Casimir bounds for spins 2 on a polyhedron of 4 triangles, 4 quadrilaterals and 2 hexagons

All 12 sites have spin s = 2. H = Σ J Sᵢ·Sⱼ over 20 bonds:
J = 1 on the path 1–2–…–12, 1–10, 1–12, 2–5, 3–12, 4–7, 5–7, 6–9, 8–11, 10–12
Bound E₀, the lowest of its 2.4×10⁸ energies, by splitting H into solvable pieces.

Bounds, including those in the coupled state's steps, are rounded outwards (lower ones down, upper ones up). Gaps, the slack and its shares come from the printed numbers.

If H is a sum of pieces, E₀ is at least the sum of their lowest eigenvalues. S(A) sums the spins on the sites A, so S(A)² = Σ s(s+1) + 2Σ Sᵢ·Sⱼ. Two such spins of sizes a and b, coupled to c (written a ⊗ b → c), have S(A)·S(B) = [c(c+1) − a(a+1) − b(b+1)]/2. Images are under the 4 symmetries generated by (1 4)(2 3)(5 12)(6 11)(7 10)(8 9) and (1 6)(2 9)(3 8)(4 11)(5 10)(7 12).

Minimizing each bond, E₀ ≥ −20×2×(2 + 1) = −120. That would need S₅·S(2,4,6,7) = −4×6 = −24, below its minimum −18.

A star is a site with some of its neighbours. A linear program shares the couplings among stars:
  0.5 S₅·S(2,4,6,7) ≥ −0.5×2×(8 + 1) = −9; likewise S₇·S(4,5,6,8), S₁₀·S(1,9,11,12) and S₁₂·S(1,3,10,11)
  0.5 S₁·S(2,10,12) ≥ −0.5×2×(6 + 1) = −7; likewise S₄·S(3,5,7), S₆·S(5,7,9) and S₁₁·S(8,10,12)
  0.5 S₂·S(1,3,5) ≥ −0.5×2×(6 + 1) = −7; likewise S₃·S(2,4,12), S₈·S(7,9,11) and S₉·S(6,8,10)
Pairs in several pieces get their full J: 2×0.5 = 1 on 1–2, 1–10, 1–12, 2–3, 2–5, 5–7 (and pairs equivalent by symmetry). So E₀ ≥ −4×9 − 4×7 − 4×7 = −92. No weights do better: ⟨Sᵢ·Sⱼ⟩ = −4 on 1–2, 1–10, 2–5, 3–4, 3–12, 4–7, 5–6, 5–7, 6–9, 7–8, 8–11, 9–10, 10–12, 11–12; −6 on 1–12, 2–3, 4–5, 6–7, 8–9, 10–11 obeys all such inequalities at this energy. But it makes S(1,10,12)² = 18 + 2×(−2×4 − 6) = −10, below its minimum 0.

Adding triangles:
  0.25 S₁·S(2,10,12) ≥ −0.25×2×(6 + 1) = −3.5; likewise S₄·S(3,5,7), S₆·S(5,7,9) and S₁₁·S(8,10,12)
  0.5 S₂·S(1,3,5) ≥ −0.5×2×(6 + 1) = −7; likewise S₃·S(2,4,12), S₈·S(7,9,11) and S₉·S(6,8,10)
  0.25 S₅·S(2,4,6) ≥ −0.25×2×(6 + 1) = −3.5; likewise S₇·S(4,6,8), S₁₀·S(1,9,11) and S₁₂·S(1,3,11)
  0.25 S(1,10,12)² ≥ 0; likewise S(4,5,7)², S(5,6,7)² and S(10,11,12)²
  0.25 S₂·S(1,5) ≥ −0.25×2×(4 + 1) = −2.5; likewise S₃·S(4,12), S₈·S(7,11) and S₉·S(6,10)
Pairs in several pieces get their full J: 0.5 + 2×0.25 = 1 on 1–2, 1–10, 1–12, 2–5; 2×0.5 = 1 on 2–3, 5–7 (and pairs equivalent by symmetry). Subtract the squares' s(s+1) terms, 3×6 = 18. So E₀ ≥ −4×3.5 − 4×7 − 4×3.5 − 4×2.5 − 18 = −84. Bicliques such as S(1,3)·S(2,12) gain nothing.

S(A)², S(B)² and S(A)·S(B) commute, so mixed pieces are solvable too, bonded or not:
  −(7/150) S(1,10,11)·S(2,3,5) + (1/60) S(1,10,11)² + (7/300) S(2,3,5)² is least at 6 ⊗ 6 → 12: −(7/150)×36 + (1/60)×42 + (7/300)×42 = 0 [4 images]
  −(7/75) S₂·S(3,4,6,7,12) + (7/300) S(3,4,6,7,12)² is least at 2 ⊗ 4 → 6: −(7/75)×8 + (7/300)×20 = −7/25 [4 images]
  (9/25) S₅·S(2,4,6,7) + (7/100) S(2,4,6,7)² is least at 2 ⊗ 5 → 3: (9/25)×(−12) + (7/100)×30 = −111/50 [4 images]
  (21/50) S₁·S(2,10,12) + (7/100) S(2,10,12)² is least at 2 ⊗ 6 → 4: (21/50)×(−14) + (7/100)×42 = −147/50 [4 images]
  (41/75) S₂·S(1,3,5) ≥ −(41/75)×2×(6 + 1) = −574/75; likewise S₃·S(2,4,12), S₈·S(7,9,11) and S₉·S(6,8,10)
  (1/30) S₁·S₂ ≥ −(1/30)×2×(2 + 1) = −1/5; likewise S₃·S₄, S₆·S₉ and S₈·S₁₁
  −(11/25) S₁·S₁₁ ≥ −(11/25)×2×2 = −44/25; likewise S₄·S₆
  −(7/50) S₂·S₁₀ ≥ −(7/50)×2×2 = −14/25; likewise S₃·S₇, S₅·S₉ and S₈·S₁₂
  −(7/75) S₂·S₁₂ ≥ −(7/75)×2×2 = −28/75; likewise S₃·S₅, S₇·S₉ and S₈·S₁₀
Pairs in several pieces get their full J: 41/75 + 21/50 + 7/150 + 1/30 − 7/150 = 1 on 1–2; 7/50 − 7/150 − 7/75 = 0 on 1–3, 1–9, 2–7; 7/150 − 7/150 = 0 on 1–5, 1–7, 1–8; 21/50 + 9/25 + 7/50 + 7/150 + 1/30 = 1 on 1–10, 1–12; 2×7/50 + 2×7/150 + 2×1/30 − 11/25 = 0 on 1–11; 2×41/75 + 2×7/150 − 2×7/75 = 1 on 2–3; 41/75 + 9/25 + 2×7/150 = 1 on 2–5; 7/50 + 7/150 − 7/150 − 7/50 = 0 on 2–10; 7/50 + 7/150 − 2×7/75 = 0 on 2–12; 2×9/25 + 2×7/50 = 1 on 5–7; 2×7/150 − 2×7/150 = 0 on 5–10 (and pairs equivalent by symmetry). Subtract the squares' s(s+1) terms, (218/75)×6 = 436/25. So E₀ ≥ −4×7/25 − 4×111/50 − 4×147/50 − 4×574/75 − 4×1/5 − 2×44/25 − 4×14/25 − 4×28/75 − 436/25 = −1168/15.

Any state's mean energy bounds E₀ from above. A collinear state with 2, 4, 6, 8, 10, 12 down frustrates 5–7, 10–12 and gives −18×4 + 2×4 = −64. In a coupled state Sᵢ acts as gᵢS(A) (projection theorem), with g = 1 at first. Joining A to B adds the energy K times the product S(A)·S(B), where K = Σ J gᵢgⱼ over the bonds between them:
  Align S(1,3,11) to 6: g = 1/3.
  Align S(6,8,10) to 6: g = 1/3.
  S(6,8,10) with S₉, 6 ⊗ 2 → 4: product (20 − 42 − 6)/2 = −14, K = 3×1×(1/3) = 1, energy −14; g scales by (42 − 14)/20 = 7/5 and −2/5.
  S₄ with S(6,8,9,10), 2 ⊗ 4 → 6: product (42 − 6 − 20)/2 = 8, K = 0, energy 0; g scales by (6 + 8)/42 = 1/3 and 2/3.
  S(1,3,11) with S₁₂, 6 ⊗ 2 → 4: product (20 − 42 − 6)/2 = −14, K = 3×1×(1/3) = 1, energy −14; g scales by (42 − 14)/20 = 7/5 and −2/5.
  S(1,3,11,12) with S₅, 4 ⊗ 2 → 6: product (42 − 20 − 6)/2 = 8, K = 0, energy 0; g scales by (20 + 8)/42 = 2/3 and 1/3.
  S(1,3,5,11,12) with S₂, 6 ⊗ 2 → 4: product (20 − 42 − 6)/2 = −14, K = 2×1×(14/45) + 1×(1/3) = 43/45, energy −602/45; g scales by (42 − 14)/20 = 7/5 and −2/5.
  S(1,2,3,5,11,12) with S₇, 4 ⊗ 2 → 6: product (42 − 20 − 6)/2 = 8, K = 1×(7/15) = 7/15, energy 56/15; g scales by (20 + 8)/42 = 2/3 and 1/3.
  S(1,2,3,5,7,11,12) with S(4,6,8,9,10), 6 ⊗ 6 → 0: product (0 − 42 − 42)/2 = −42, K = 3×1×(196/675)×(14/45) + 1×(196/675)×(1/3) + 3×1×(14/45)×(1/3) + 1×(14/45)×(14/45) + 1×(1/3)×(1/3) + 1×(−56/225)×(14/45) = 1639/2025, energy < −33.994.
So E₀ ≤ −2×14 − 602/45 + 56/15 − 33.994 < −71.638, with S = 0.

method | certified E₀ | relative gap to −74.072
20 bonds | ≥ −120.000 | 62%
+ 76 stars | ≥ −92.000 | 24%
+ 4 triangles | ≥ −84.000 | 13%
+ 6 bicliques | ≥ −84.000 | 13%
34 pieces as above | ≥ −77.867 | 5.1%
best mixed pieces found on pairs, ≤ 6 connected sites, stars or bicliques (0.3 s) | ≥ −77.689 | 4.9%
SDP, ⟨O†O⟩ ≥ 0 for O linear in the spins (21 moments, <0.1 s) | ≥ −96.001 | 30%
SDP, O quadratic (612 moments, 0.8 s) | ≥ −74.307 | 0.32%
collinear | ≤ −64.000 | 14%
coupled | ≤ −71.638 | 3.3%
matrix-product state (80 multiplets kept, S = 0, 2 s) | ≤ −74.072 | 0

Uncertified ⟨Sᵢ·Sⱼ⟩, averaged over images, in the matrix-product state (coupled state in brackets): −4.47 (−4.22) on 1–2, −4.36 (−4.30) on 1–10, −4.57 (−4.29) on 1–12, −4.51 (−4.51) on 2–3, −4.66 (−4.59) on 2–5, 3.58 (3.49) on 5–7. The last split's slack, −74.072 + 77.867 = 3.795, divides among its pieces by how far their means in that state (from unrounded correlations) exceed their minima:
piece | mean | minimum | share with images
(41/75) S₂·S(1,3,5) | −7.455 | −574/75 | 21%
−(7/75) S₂·S(3,4,6,7,12) + (7/300) S(3,4,6,7,12)² | −0.115 | −0.28 | 17%
0.36 S₅·S(2,4,6,7) + 0.07 S(2,4,6,7)² | −2.064 | −2.22 | 16%
−(7/150) S(1,10,11)·S(2,3,5) + (1/60) S(1,10,11)² + (7/300) S(2,3,5)² | 0.15 | 0 | 16%
0.42 S₁·S(2,10,12) + 0.07 S(2,10,12)² | −2.851 | −2.94 | 9%
−0.14 S₂·S₁₀ | −0.478 | −0.56 | 9%
(1/30) S₁·S₂ | −0.149 | −0.2 | 5%
−0.44 S₁·S₁₁ | −1.682 | −1.76 | 4%
−(7/75) S₂·S₁₂ | −0.356 | −28/75 | 2%
Rounding makes the shares total 99%.